Proving the ground-state spin of a dimer of face-sharing t₂g ions with five electrons as the crystal field varies

The cluster has six orbitals and five electrons, with model parameters in eV:
- ion A: orbitals a, e and e′ at ε = 0; U = 5, J = 0.8
- ion B: orbitals a, e and e′ at ε = −1; U = 5, J = 0.8
Each atom has Σ εᵢnᵢ + U Σ nᵢ↑nᵢ↓, plus Kanamori's (U − 5J/2)nᵢnⱼ − 2J Sᵢ·Sⱼ + J(c†ᵢ↑c†ᵢ↓cⱼ↓cⱼ↑ + h.c.) for each pair of its orbitals. The hopping −t Σσ (c†ᵢσ cⱼσ + h.c.) has t = 1 for A(a)–B(a); t = −0.25 for A(e)–B(e) and A(e′)–B(e′).

Let H(λ) be this Hamiltonian with λ eV added to the levels of A(a) and B(a). E(S) is the finite model's lowest energy with five electrons and total spin S. Which spin is lowest at each point of 2 ≤ λ ≤ 5?

Lower bounds are rounded down, intervals where the spin is proved are rounded inwards, and those that contain a crossing outwards. Percentages come from the printed intervals.

Values on a grid prove nothing in between, but each E is a minimum of functions linear in λ, and so is concave. It therefore lies above the chord through any two lower bounds, between their points, and below the straight line ⟨H(λ)⟩ of any one trial state, whose slope is that state's occupation of the raised orbitals. The lower bounds below come from verified Cholesky factorizations (the numbers of multiplets are 210 for S = 1/2 and six for S = 5/2; 0.2 s in all), and the lines from the lowest state at each point, rounded upwards.

λ | E(1/2) ≥ | line above E(1/2) | E(5/2) ≥ | line above E(5/2) | other spins ≥
2 | 9.0011 | 7.0009 + 1.0002λ | 8.7819 | 6.782 + 1.0001λ | 8.8896
3 | 10.0012 | 7.001 + 1.0002λ | 9.7819 | 6.782 + 1.0001λ | 9.8897
3.5 | 10.4292 | 10.3273 + 0.0292λ | 10.2819 | 6.782 + 1.0001λ | 10.3898
3.7 | 10.4347 | 10.3398 + 0.0257λ | 10.4819 | 6.782 + 1.0001λ | 10.4530
4 | 10.4418 | 10.3555 + 0.0216λ | 10.7819 | 6.782 + 1.0001λ | 10.4599
5 | 10.4587 | 10.392 + 0.0134λ | 11.7819 | 6.782 + 1.0001λ | 10.4766

The lines above E(1/2) from λ = 4 and 5 meet at λ ≈ 4.451, at a height of 10.4516. The nearest rival chord, under the other spins, is at 10.4674 there and clears both ends too, so S = 1/2 on that whole interval. Between λ = 3.5 and 3.7, the chord under E(1/2) minus the line 6.782 + 1.0001λ above E(5/2) goes from 0.14685 to −0.04767, which gives S = 5/2 from 3.5 up to 3.6509. Between λ = 3.7 and 3.5, the chord under E(5/2) minus the line 10.3398 + 0.0257λ above E(1/2) goes from 0.04701 to −0.14785, which gives S = 1/2 from 3.7 down to 3.6518. The points were chosen one at a time, each near the middle of a long stretch that was still open. Using every interval's chords and the lines from its two ends, they decide this much:

point added | proved | share of the range left open
2 and 5 | S = 5/2 on (2, 2.22); S = 1/2 on (4.97, 5) | 92%
4 | S = 5/2 on (2, 2.49); S = 1/2 on (3.98, 5) | 50%
3 | S = 5/2 on (2, 3.24); S = 1/2 on (3.97, 5) | 24%
3.5 | S = 5/2 on (2, 3.62); S = 1/2 on (3.85, 5) | 7.7%
3.7 | S = 5/2 on (2, 3.6509); S = 1/2 on (3.6518, 5) | 0.030%

The sextet and the doublet cross somewhere in 3.6509 ≤ λ ≤ 3.6518. At λ = 3.7 their lines' slopes are 1.0001 and 0.0257, so raising λ favours the doublet.